Order of two Bloch levels at R in a tetragonal lattice with space group P4/mmm

A particle in the infinite continuum has H = −∇² + V, with

V = −0.1 C₁ − 0.1 C₂ − 0.05 C₃
C₁ = cos z
C₂ = cos 2z
C₃ = cos x cos 2z + cos y cos 2z

The coordinates are the phases bᵢ·r of the cell's reciprocal basis, so ∇² = ∂x² + ∂y² + 0.25∂z², with energies in units of ħ²b₁²/2m. Reciprocal vectors G = (h, j, l) have integer entries, and |G|² = h² + j² + 0.25l².

At Bloch vector k = (1/2, 0, 1/2), sector A is even under (x, y, z) → (−x, y, z) and (x, −y, z), and odd under (−x, y, −z). Sector B is even under (−x, y, z), (x, −y, z) and (x, −y, −z). Bound their lowest levels, E_A and E_B, and Δ = E_B − E_A.

Bounds are rounded outwards (lower ones down, upper ones up). Percentages, and bounds on Δ for this V, come from the printed numbers.

Term by term, V ≥ v = −(0.1×1 + 0.1×1 + 0.05×2) = −0.3.

Sector A has symmetrized waves of kinetic energy 0.3125, 0.8125, 1.3125, …, of which 13 are needed.

function | kinetic energy t | mean square
f₁ = cos(x/2) sin(z/2) | 0.3125 | 1/4
f₂ = cos(x/2) sin(3z/2) | 0.8125 | 1/4
f₃ = cos(x/2) cos y sin(z/2) | 1.3125 | 1/8
f₄ = cos(x/2) cos y sin(3z/2) | 1.8125 | 1/8
f₅ = cos(x/2) sin(5z/2) | 1.8125 | 1/4
f₆ = cos(3x/2) sin(z/2) | 2.3125 | 1/4
f₇ = cos(3x/2) sin(3z/2) | 2.8125 | 1/4
f₈ = cos(x/2) cos y sin(5z/2) | 2.8125 | 1/8
f₉ = cos(x/2) sin(7z/2) | 3.3125 | 1/4
f₁₀ = cos(3x/2) sin(5z/2) | 3.8125 | 1/4
f₁₁ = cos(x/2) sin(9z/2) | 5.3125 | 1/4
f₁₂ = cos(x/2) cos y sin(9z/2) | 6.3125 | 1/8
f₁₃ = cos(3x/2) sin(9z/2) | 7.3125 | 1/4

C₁f₁ = −(1/2) f₁ + (1/2) f₂
C₂f₁ = −(1/2) f₂ + (1/2) f₅
C₃f₁ = −(1/4) f₂ − (1/2) f₄ + (1/4) f₅ − (1/4) f₇ + (1/2) f₈ + (1/4) f₁₀
Vf₁ = 0.05 f₁ + 0.0125 f₂ + 0.025 f₄ − 0.0625 f₅ + 0.0125 f₇ − 0.025 f₈ − 0.0125 f₁₀
C₁f₅ = (1/2) f₂ + (1/2) f₉
C₂f₅ = (1/2) f₁ + (1/2) f₁₁
C₃f₅ = (1/4) f₁ + (1/2) f₃ + (1/4) f₆ + (1/4) f₁₁ + (1/2) f₁₂ + (1/4) f₁₃
Vf₅ = −0.0625 f₁ − 0.05 f₂ − 0.025 f₃ − 0.0125 f₆ − 0.05 f₉ − 0.0625 f₁₁ − 0.025 f₁₂ − 0.0125 f₁₃

So f₁ has energy θ = 0.3125 + 0.05 = 0.3625, and squared couplings (after normalization) w₂ = 0.0125² = 1/6400, w₄ = 0.025²/2 = 0.0003125, w₅ = 0.0625² = 1/256, w₇ = 0.0125² = 1/6400, w₈ = 0.025²/2 = 0.0003125 and w₁₀ = 0.0125² = 1/6400. Orthogonal to f₁ and f₅, H ≥ t + v ≥ 0.8125 − 0.3 = 0.5125. So E = 0.3585 is a lower bound if the Schur complement of H − E on f₁ and f₅ is nonnegative. Each other function lowers that by at most the product of its couplings over t + v − E, which leaves 1/4 × [[a, b], [b, c]], with
a = 0.004 − (1/6400)/0.154 − 0.0003125/1.154 − (3/6400)/2.154 − (1/6400)/3.154 ≥ 0.00244
c = 1.454 − 0.0025/0.154 − 0.0003125/0.654 − (1/6400)/1.654 − 0.0025/2.654 − (1/256)/4.654 − 0.0003125/5.654 − (1/6400)/6.654 ≥ 1.43533
|b| = |−0.0625 + 0.000625/0.154| ≤ 0.05845
As a > 0 and ac ≥ b², E_A ≥ 0.3585. From above, f₁ + u f₅ has energy (0.3625 − 0.125 u + 1.8125 u²)/(1 + u²), and u = 0.043 gives E_A ≤ 0.3599.

Sector B starts at t = 0.3125, 0.8125, 1.3125, …, of which twelve are needed.

function | t | mean square
g₁ = cos(x/2) cos(z/2) | 0.3125 | 1/4
g₂ = cos(x/2) cos(3z/2) | 0.8125 | 1/4
g₃ = cos(x/2) cos y cos(z/2) | 1.3125 | 1/8
g₄ = cos(x/2) cos y cos(3z/2) | 1.8125 | 1/8
g₅ = cos(x/2) cos(5z/2) | 1.8125 | 1/4
g₆ = cos(3x/2) cos(z/2) | 2.3125 | 1/4
g₇ = cos(3x/2) cos(3z/2) | 2.8125 | 1/4
g₈ = cos(x/2) cos y cos(5z/2) | 2.8125 | 1/8
g₉ = cos(x/2) cos(7z/2) | 3.3125 | 1/4
g₁₀ = cos(3x/2) cos(5z/2) | 3.8125 | 1/4
g₁₁ = cos(x/2) cos y cos(7z/2) | 4.3125 | 1/8
g₁₂ = cos(3x/2) cos(7z/2) | 5.3125 | 1/4

C₁g₁ = (1/2) g₁ + (1/2) g₂
C₂g₁ = (1/2) g₂ + (1/2) g₅
C₃g₁ = (1/4) g₂ + (1/2) g₄ + (1/4) g₅ + (1/4) g₇ + (1/2) g₈ + (1/4) g₁₀
Vg₁ = −0.05 g₁ − 0.1125 g₂ − 0.025 g₄ − 0.0625 g₅ − 0.0125 g₇ − 0.025 g₈ − 0.0125 g₁₀
C₁g₂ = (1/2) g₁ + (1/2) g₅
C₂g₂ = (1/2) g₁ + (1/2) g₉
C₃g₂ = (1/4) g₁ + (1/2) g₃ + (1/4) g₆ + (1/4) g₉ + (1/2) g₁₁ + (1/4) g₁₂
Vg₂ = −0.1125 g₁ − 0.025 g₃ − 0.05 g₅ − 0.0125 g₆ − 0.0625 g₉ − 0.025 g₁₁ − 0.0125 g₁₂

Here θ = 0.3125 − 0.05 = 0.2625, and w₂ = 0.1125² = 81/6400, w₄ = 0.025²/2 = 0.0003125, w₅ = 0.0625² = 1/256, w₇ = 0.0125² = 1/6400, w₈ = 0.025²/2 = 0.0003125 and w₁₀ = 0.0125² = 1/6400. Keeping g₁ and g₂, with E = 0.2358 below 1.3125 − 0.3:
a = 0.0267 − (27/6400)/1.2767 − (3/6400)/2.2767 − (1/6400)/3.2767 ≥ 0.02314
c = 0.5767 − 0.0003125/0.7767 − 0.0025/1.2767 − (1/6400)/1.7767 − (1/256)/2.7767 − 0.0003125/3.7767 − (1/6400)/4.7767 ≥ 0.57272
|b| = |−0.1125 − 0.003125/1.2767| ≤ 0.11495
As a > 0 and ac ≥ b², E_B ≥ 0.2358. From above, g₁ + u g₂ has energy (0.2625 − 0.225 u + 0.8125 u²)/(1 + u²), and u = 0.2 gives E_B ≤ 0.2404.

So far −0.1241 ≤ Δ ≤ −0.1181, which already puts B lower. Now let P project on a sector's n functions of least kinetic energy, listed above or not. Ritz's upper bound ignores the rest. Schur's lower bound keeps the couplings to them, but lowers V to −0.3 among them. Aronszajn's lowers W = V + 0.3 ≥ 0 to WP(PWP)⁻¹PW, and also bounds the second level, which Temple's inequality needs.

sector | n | Ritz (upper) | Schur | Aronszajn | Temple | (upper − best lower)/splitting | time
A | 1 | 0.3625 | 0.3575 | 0.3576 | 0.3294 | 4.0% | 5 ms
A | 3 | 0.3622 | 0.3583 | 0.3584 | 0.3516 | 3.1% | 4 ms
A | 8 | 0.359175 | 0.359124 | 0.359124 | 0.358815 | 0.042% | 5 ms
A | 18 | 0.35912872 | 0.35912837 | 0.35912837 | 0.35912425 | 0.00029% | 6 ms
B | 1 | 0.263 | 0.216 | 0.222 | 0.210 | 33% | 7 ms
B | 3 | 0.2404 | 0.2358 | 0.2360 | 0.2299 | 3.6% | 5 ms
B | 8 | 0.23677 | 0.23662 | 0.23662 | 0.23606 | 0.12% | 8 ms
B | 18 | 0.23663887 | 0.23663843 | 0.23663844 | 0.23663450 | 0.00035% | 8 ms

Hence −0.12249028 ≤ Δ ≤ −0.12248950, and B is lower. Among all the levels at this k (uncertified), E_A is band 3 and E_B is band 1.

First-order perturbation theory gives Δ = −0.1. Second order gives 0.3625 − (1/6400)/0.5 − (27/6400)/1.5 − (3/6400)/2.5 − (1/6400)/3.5 ≈ 0.359143 for A, which is provably too high, by about 0.012% of |Δ|. For B it gives 0.2625 − (81/6400)/0.5 − (27/6400)/1.5 − (3/6400)/2.5 − (1/6400)/3.5 ≈ 0.234143, which is provably too low, by about 2.0% of |Δ|.

With λV in place of V, the two unrounded second-order sums predict Δ ≈ −0.1 λ − 0.025 λ².

λ | predicted | certified Δ
−1 | 0.0750 | [0.0745, 0.0746]
0.25 | −0.0266 | [−0.0266, −0.0265]
0.5 | −0.0563 | [−0.0560, −0.0559]
1 | −0.125 | [−0.123, −0.122]
2 | −0.300 | [−0.278, −0.277]
4 | −0.800 | [−0.632, −0.631]